Weighted clusters for the spin-1/2 J–Q model on the frustrated bilayer honeycomb lattice, J = (1, 1, 1), Q = 1

Spins 1/2 sit on the infinite frustrated bilayer honeycomb lattice. Its 2D cell has four sites (A1 to A4), and A4(−1,0) is A4 shifted by (−1,0) cells. Each cell's 14 bonds form three symmetry classes:
class 1, J₁ = 1: A1–A4, A1–A4(−1,0), A1–A4(0,−1), A2–A3, A2–A3(1,0), A2–A3(0,1) (in a layer, making separate nets)
class 2, J₂ = 1: A1–A3, A2–A4 (rungs, making dimers)
class 3, J₃ = 1: A1–A2, A1–A2(−1,0), A1–A2(0,−1), A3–A4, A3–A4(−1,0), A3–A4(0,−1) (diagonals between the layers, making separate nets)
H = Σ J Sᵢ·Sⱼ − Q Σ R counts each bond once, with Q = 1 and ħ = 1. Each cell has a term R on the rings A1–A2(−1,0)–A3–A4(−1,0), A1–A2(0,−1)–A3–A4(0,−1) and A1–A2–A3–A4. On a ring 1–2–3–4, R = Π₁₂Π₃₄ + Π₁₄Π₂₃, with the singlet projector Πᵢⱼ = 1/4 − Sᵢ·Sⱼ. Bound the ground-state energy per site, e.

Bounds are rounded outwards (lower ones down, upper ones up). Unless stated otherwise, gaps and percentages come from the printed numbers.

Let c₁, c₂, c₃ be the means of ⟨S·S⟩ over each class and r that of ⟨R⟩ over the rings. Then e = 1.5 c₁ + 0.5 c₂ + 1.5 c₃ − 0.75 r. One bond has S·S = −3/4, 1/4 at total spin 0, 1, with levels −0.75, 0.25. R lies between 0 and 3/2. Term by term, e ≥ −(7/2) × 0.75 − (3/4) × 1.5 = −3.7500.

Any state bounds e from above. These repeat a unit along the given cell vectors, perhaps with commuting or disjoint gates on top, so that interval arithmetic can evaluate them on the infinite lattice.
optimized unit | repeated by | e ≤
four unentangled spins | (1,0) (0,1) | −1 + 10⁻⁶
one 12-site cluster | (1,1) (1,−2) | −1.1852
one 12-site cluster joined by three 4-site gates | (1,1) (1,−2) | −1.2620

For Anderson's cluster bound, spread one cell's total couplings, 6 for c₁, 2 for c₂, 6 for c₃ and −3 for r, over the matching terms in a cluster, to make an operator W. Averaged over its symmetry copies, ⟨W⟩ = 4e in the ground state, so e ≥ λ/4 for its lowest eigenvalue λ. The weights can be tuned, and other terms added with weights that cancel over equivalent places, since neither changes that average. These are six of 36 clusters tried with tuned weights, each the best trade-off of bound and simplicity in its size range, except V, picked as a weaker contrast:
I, A1 with five of its seven neighbours: A1, A3, A4(−1,0), A4(0,−1), A2(−1,0), A2(0,−1)
II, a class-2 bond with its six neighbours: A1, A3, A2, A4, A2(−1,0), A2(0,−1), A4(−1,0), A4(0,−1)
III, a tetrahedron with six of its eight neighbours: A1, A2, A3, A4, A1(1,0), A1(0,1), A3(1,0), A3(0,1), A2(−1,0), A2(0,−1)
IV, a tetrahedron with its eight neighbours: A1, A2, A3, A4, A1(1,0), A1(0,1), A2(−1,0), A2(0,−1), A3(1,0), A3(0,1), A4(−1,0), A4(0,−1)
V, a class-3 bond with six of its ten neighbours and four further sites: A1, A2, A3, A4, A1(1,0), A1(0,1), A2(−1,0), A2(0,−1), A1(1,−1), A1(−1,1), A2(1,−1), A2(−1,1)
VI, a tetrahedron with its eight neighbours and four further sites: A1, A2, A3, A4, A1(1,0), A1(0,1), A3(1,0), A3(0,1), A2(−1,0), A2(0,−1), A4(−1,0), A4(0,−1), A1(1,−1), A1(−1,1), A3(1,−1), A3(−1,1)

The table has certified lower bounds on e, with the number of free weights in brackets. The gap is from a row's best bound to the best trial state's energy, relative to 1.1683, that state's depth below the infinite-temperature energy −0.09375.
cluster | sites | bonds by class | equal weights | tuned weights | added pair terms | added four-site terms | gap | seconds
I | 6 | 4+3+4 | −1.6718 | −1.6718 (1) | none free | none free | 35% | <0.1
II | 8 | 6+4+6 | −1.4308 | −1.4308 (1) | none free | none free | 14% | 0.2
III | 10 | 8+4+8 | −1.4723 | −1.4308 (11) | −1.4254 (19) | −1.4236 (177) | 14% | 2
IV | 12 | 10+6+10 | −1.4723 | −1.4255 (4) | −1.4236 (6) | −1.4236 (44) | 14% | 1
V | 12 | 6+2+12 | −1.8837 | −1.6125 (5) | −1.5709 (11) | −1.5014 (105) | 20% | 8
VI | 16 | 14+8+14 | −1.4970 | −1.3858 (13) | −1.3567 (27) | not run | 8.1% | 32
On VI, tuned weights close 47% of the gap from −1.4970 and added pair terms 12%. The 10 sites of III beat the 12 of V by 0.0778.

Number the sites of VI from 1 to 16. Each row's terms share its weight evenly.
for | terms | equal weight | mean in a ground state of that W | tuned weight
c₁ | 1–4, 2–3 | 6/7 | −0.253 | 2.1
c₁ | 1–11, 1–12, 3–9, 3–10 | 12/7 | −0.263 | 2.5
c₁ | 2–7, 2–8, 4–5, 4–6 | 12/7 | −0.345 | 1.1
c₁ | 9–16, 10–15, 11–14, 12–13 | 12/7 | −0.432 | 0.3
c₂ | 1–3 | 0.25 | 0.250 | 0.5
c₂ | 2–4 | 0.25 | 0.250 | 0.5
c₂ | 5–7, 6–8 | 0.5 | 0.250 | 0.2
c₂ | 9–11, 10–12 | 0.5 | 0.250 | 0.7
c₂ | 13–15, 14–16 | 0.5 | 0.250 | 0.1
c₃ | 1–2, 3–4 | 6/7 | −0.253 | 2.1
c₃ | 1–9, 1–10, 3–11, 3–12 | 12/7 | −0.263 | 2.5
c₃ | 2–5, 2–6, 4–7, 4–8 | 12/7 | −0.345 | 1.1
c₃ | 9–14, 10–13, 11–16, 12–15 | 12/7 | −0.432 | 0.3
r | 1–2–3–4 | −3/7 | 0.574 | −0.6
r | 1–9–3–11, 1–10–3–12 | −6/7 | 0.620 | −1.1
r | 5–2–7–4, 6–2–8–4 | −6/7 | 0.830 | −0.9
r | 13–10–15–12, 14–9–16–11 | −6/7 | 1.167 | −0.4
Equal weights let r be 0.574 on 1–2–3–4 but 1.167 on the equivalent 13–10–15–12. Tuning gives these two terms the weights −0.60 and −0.20, and both means become 0.738 in a mixture of the tuned W's lowest states. For total Sᶻ = 0, 1, 2, 3, 4, W's lowest levels are −5.5433, −5.5433, −5.5433, −5.1491, −4.7454, and no other sector goes below the least of them. With these rounded weights, interval Cholesky factorization proves W ≥ −5.5433, so e ≥ −1.3859. The table's −1.3858 comes from a separate certificate, with the weights tuned to seven decimals.

That optimum still tells apart operators that the lattice makes equivalent. Added terms equalize the sets (a) and (b) in turn, each the best of up to four tried, using ten of the 14 further free weights.
set | added terms | mean just before its turn | weight
(a) | S·S on 1–5, 1–6, 3–7, 3–8 | 0.218 | −0.087
(a) | S·S on 1–13, 1–14, 3–15, 3–16 | 0.196 | −2.168
(a) | S·S on 2–9, 2–10, 4–11, 4–12 | 0.220 | 0.169
(a) | S·S on 5–6, 7–8 | 0.243 | 0.537
(a) | S·S on 5–13, 6–14, 7–15, 8–16 | 0.227 | 0.475
(a) | S·S on 9–10, 11–12 | 0.230 | 1.074
(b) | S·S on 1–7, 1–8, 3–5, 3–6 | 0.216 | −0.107
(b) | S·S on 1–15, 1–16, 3–13, 3–14 | 0.207 | −2.129
(b) | S·S on 2–11, 2–12, 4–9, 4–10 | 0.216 | 0.139
(b) | S·S on 5–8, 6–7 | 0.231 | 0.527
(b) | S·S on 5–15, 6–16, 7–13, 8–14 | 0.220 | 0.496
(b) | S·S on 9–12, 10–11 | 0.230 | 1.074
The 17 earlier weights are now 1.804, 2.637, 1.802, −0.243, 0.833, 1.892, −0.518, −0.207, 0, 1.789, 2.655, 1.802, −0.246, −1.051, −1.151, −0.51, −0.288. With this rounding, W ≥ −5.4346, so e ≥ −1.3587, a gain of 0.0272. With unrounded weights, the two steps bring 80% and 20% of the gain. The table's −1.3567 comes from a separate certificate, with all 27 free weights tuned to seven decimals.

The best lower bound is the table's entry for VI with added pair terms, whose certificate isn't printed. So −1.3567 ≤ e ≤ −1.2620, which is 0.2620 to 0.3567 below the unentangled state's −1. Diagonalizing 20 sites with periods (2,−3) (1,1) gives an uncertified −1.3527.
uncertified mean | optimum of cluster VI | best trial state | difference × coefficient in e
c₁ | −0.3131 | −0.2971 | 0.0240
c₂ | 0.2500 | 0.2500 | 0.0000
c₃ | −0.3131 | −0.2971 | 0.0240
r | 0.7233 | 0.6611 | 0.0467
The last column adds up to 0.0947, which is cluster VI's gap.

Retuning cluster IV, without added terms, at other values of Q gives these bounds, beside its uncertified means:
Q | e ≥ | c₁ | c₂ | c₃ | r
0.25 | −1.0083 | −0.33 | 0.25 | −0.33 | 0.72
0.5 | −1.1449 | −0.33 | 0.25 | −0.33 | 0.74
0.75 | −1.2841 | −0.33 | 0.25 | −0.33 | 0.75
1.25 | −1.5688 | −0.32 | 0.25 | −0.32 | 0.77
1.5 | −1.7135 | −0.32 | 0.25 | −0.32 | 0.78
2 | −2.0067 | −0.32 | 0.25 | −0.32 | 0.79
Used as a trial state at another Q, the original ground state has energy e + (−0.75 r)(Q − 1), which can't be below that row's bound. Since e ≤ −1.2620, Q = 2 gives r ≤ (−2.0067 + 1.2620)/(−0.75) ≤ 0.993 and Q = 0.25 gives r ≥ (−1.0083 + 1.2620)/0.5625 ≥ 0.451.